A ring of 16 squares around 1/3 of a flux quantum

· A · · · ·
B C D E F ·
G H ○ I J ·
K L M N O P

A flux f = 1/3 threads the hole ○, and the lettered unit squares are field-free, with Neumann walls. Bound the lowest eigenvalue λ₁ of the continuum magnetic Laplacian.

Bounds, including those on the difference between two levels, are rounded outwards (lower ones down, upper ones up). Gaps and that difference come from the printed bounds.

For an upper bound, let ψ have constant modulus, and let its phase change only across the strips from the hole to the outside: D and M of length 1; GH and IJ of length 2. They add like resistors, to Σ1/length = 3, so λ₁ ≤ (2π/3)²/(16×3) ≤ 0.0914.

From below, split ψ into its means on the squares and a remainder, which costs at least π². That gives 1/λ₁ ≤ 1/a + 1/π², where a is the lowest level of the squares' graph Laplacian, with the phase 2π/3 on LM. Less 0.0397, that matrix has these Gaussian pivots:

square | neighbours | diagonal | pivot
A | C | 0.9603 | 0.960
B | C G | 1.9603 | 1.960
C | A B D H | 3.9603 | 2.409
D | C E | 1.9603 | 1.545
E | D F I | 2.9603 | 2.313
F | E J | 1.9603 | 1.528
G | B H K | 2.9603 | 2.303
H | C G L | 2.9603 | 1.672
I | E J N | 2.9603 | 2.381
J | F I O | 2.9603 | 1.595
K | G L | 1.9603 | 1.328
L | H K M | 2.9603 | 0.981
M | L N | 1.9603 | 0.941
N | I M O | 2.9603 | 1.409
O | J N P | 2.9603 | 1.042
P | O | 0.9603 | 0.00079

All 16 are positive, so a > 0.0397 and λ₁ ≥ 0.0395. On Crouzeix–Raviart triangles of diameter h:

h | edges | Liu's bound | linear Ritz | gap/Ritz | time
1 | 108 | 0.0433 | 0.0556 | 22% | 10 ms
1/2 | 408 | 0.0464 | 0.0513 | 9.6% | 20 ms
1/4 | 1584 | 0.0477 | 0.0498 | 4.2% | 40 ms
1/8 | 6240 | 0.04833 | 0.04911 | 1.6% | 0.2 s

Given Liu's bound on a higher level, Lehmann–Goerisch with quartic elements encloses two.

f | graph bound | given | λ₁ | λ₂ | strips' bound
1/16 | 0.00143 | λ₃ ≥ 0.666 | 0.001782 to 0.001784 | 0.2439 to 0.2440 | π²/3072 ≤ 0.00322
1/8 | 0.00574 | λ₃ ≥ 0.67 | 0.007102 to 0.007103 | 0.2337 to 0.2338 | π²/768 ≤ 0.0129
1/4 | 0.0226 | λ₃ ≥ 0.684 | 0.02792 to 0.02793 | 0.1982 to 0.1983 | π²/192 ≤ 0.0515
1/3 | 0.0395 | λ₃ ≥ 0.693 | 0.04871 to 0.04872 | 0.1678 to 0.1679 | π²/108 ≤ 0.0914
3/8 | 0.0495 | λ₃ ≥ 0.696 | 0.06091 to 0.06092 | 0.1518 to 0.1519 | 3π²/256 ≤ 0.116
7/16 | 0.0661 | λ₃ ≥ 0.699 | 0.08106 to 0.08107 | 0.1278 to 0.1279 | 49π²/3072 ≤ 0.158
1/2 | 0.0825 | λ₃ ≥ 0.7 | 0.099373 to 0.099378 | 0.10815 to 0.10816 | π²/48 ≤ 0.206

At f = 1/2 they avoid crossing by 0.00877 to 0.00879, and the lower quartic state has these probabilities, in percent and uncertified:

   ·  5.4    ·    ·    ·    ·
 3.4  4.3  7.1 10.0 11.7    ·
 2.0  1.8    ○  9.1 11.3    ·
 1.0  0.3  1.5  6.7 11.0 13.4